Lower bounds from spin-reflection positivity for an acyclic C₁₄H₁₆ non-Kekulé diradical in the Pariser–Parr–Pople model

The molecule is C₁₄H₁₆, with the SMILES [CH2]C(=C)C=CC(=C)C=C(C=C)C([CH2])=C. Its 14 carbons, numbered in that order, have one π orbital each, and the 13 bonds are 1–2–3, 4–5–6–7, 8–9–10–11, 12–13, 2–4, 6–8, 9–12 and 12–14. The Hamiltonian is H = −t Σ hᵢⱼ + U Σ nᵢ↑nᵢ↓ + Σ Vᵢⱼ(nᵢ − 1)(nⱼ − 1), where hᵢⱼ = Σσ (c†ᵢσ cⱼσ + h.c.) hops along a bond. Here t = 2.4 eV and U = 11.13 eV. The geometry is idealized as flat, with bonds of 1.4 Å and 120° angles; 1–2–4–5, 2–4–5–6, 4–5–6–8, 5–6–8–9, 6–8–9–12, 8–9–10–11 and 8–9–12–13 are trans. The last sum has each pair of atoms once. At r Å apart, Vᵢⱼ is the Mataga–Nishimoto form U/(1 + Ur/14.4) rounded to 0.01 eV, which at the shortest distances gives 5.35 eV at 1.40 Å, 3.87 eV at 2.425 Å and 3.52 eV at 2.80 Å.

E(M) is the lowest energy of this finite lattice model with 14 π electrons and Sᶻ = M, that is, with total spin at least M. We certify these energies and the spin gap.

Bounds are rounded outwards (lower ones down, upper ones up), unless marked ≈. Differences and percentages come from the printed numbers.

Atoms 1, 3, 4, 6, 9, 11, 13 and 14 form one sublattice, against six in the other, and we start from half the difference, M = 1. Exchange particles and holes for the down spins, with a sign on one sublattice. A state becomes a 3003×3003 matrix W, indexed by the occupations a of eight up electrons and b of eight down holes. H acts as L(W) = TW + WT + D∘W, where T is the spinless hopping, ∘ multiplies entries, and D(a, b) = ½Σᵢⱼ Vᵢⱼ(aᵢ − bᵢ)(aⱼ − bⱼ) with Vᵢᵢ = 11.13 eV. Moving one electron from atom 1 to 2 costs D = 11.13 − 5.35 = 5.78 eV. The matrix V has no eigenvalue below 4.57 eV, so the cross term −a·Vb is minus a Gram matrix.

Replacing a Hermitian W by |W| can't raise that term and changes no other, so some lowest state has W₀ ⪰ 0 (Lieb). If W ≻ 0 and L(W) ⪰ eW, then E(1) tr(W₀W) = tr(W₀L(W)) ≥ e tr(W₀W). This matrix form of Barta's bound needs only 3003×3003 factorizations for 9,018,009 amplitudes. The Hückel levels are ±5.2410, ±4.6184, ±3.8022, ±2.8595, ±1.6290, ±0.8915 and 0 (twice) eV. W = 1 has L(W) = 2T, so the lowest eight give e ≈ 2×(−19.0416) = −38.0832 eV. The best determinant found gives −20.51522 eV and a converged Lanczos vector −22.87568 eV. Errors below are measured from the latter, as shares of the correlation energy between the two, 2.36046 eV.

The matrix exp(−βT) is a projected spin-density-wave state, and multiplying its entries by exp(−gD), a Jastrow factor, keeps it positive (β and g are in 1/eV). With tr W² = 1 and δ = 10⁻⁷ added to the diagonal, the largest e and the Rayleigh quotient bracket E(1) (a dash is below −100):

β | g = 0 | g = 0.05 | g = 0.07
0.3 | [−79, −20.4] | [−25.4, −19.7] | [−26.1, −19.0]
0.5 | [–, −20.3] | [−30.8, −21.7] | [−24.2, −21.6]
1.5 | [–, −18.4] | [−75, −21.5] | [−54, −22.11]

The best lower bound here, at β = 0.5 and g = 0.07, errs by 56%, and the best upper bound, at β = 1.5 and g = 0.07, by 32%. The latter state's own lower bound is worse than that of W = 1. Lanczos vectors grown from W = 1 needn't be positive, so δ is tuned for their lower bounds.

steps | least eigenvalue of W | δ | E(1) ≥ | error | E(1) ≤ | error
8 | −0.009 | 0.03 | −25.28 | 102% | −21.807 | 45%
16 | −0.01 | 0.3 | −33.06 | 431% | −22.756 | 5.1%
32 | −10⁻⁴ | 0.003 | −29.98 | 301% | −22.87553 | 0.0064%

After 142 Lanczos steps, W's eigenvalues begin 0.789, 0.291, 0.218, 0.190 and 0.187, and 159 of the 3003 are below 10⁻⁷. With δ = 10⁻¹⁰ it proves −22.87575 ≤ E(1) ≤ −22.87568 eV, in 380 s. Other sectors go the same way.

M | size of W | free electrons | E(M) ≥ | E(M) ≤ | E(M) − E(M − 1)
0 | 3432 | −38.0832 | −22.8757 | −22.8756 | –
1 | 3003 | −38.0832 | −22.8758 | −22.8756 | [−0.0002, 0.0001]
2 | 2002 | −36.3002 | −21.8243 | −21.8242 | [1.0513, 1.0516]
3 | 1001 | −33.0422 | −20.0325 | −20.0324 | [1.7917, 1.7919]
4 | 364 | −27.3232 | −16.6104 | −16.6103 | [3.4220, 3.4222]
5 | 91 | −19.7188 | −11.6535 | −11.6534 | [4.9568, 4.9570]
6 | 14 | −10.4820 | −6.1420 | −6.1419 | [5.5114, 5.5116]
7 | 1 | 0.0000 | 0.0000 | 0.0000 | [6.1419, 6.1420]

So E(1) belongs to a triplet, no state lies more than 0.0001 eV below it, and the lowest state of higher spin is 1.0513 to 1.0516 eV above it, against 1.7830 eV for free electrons.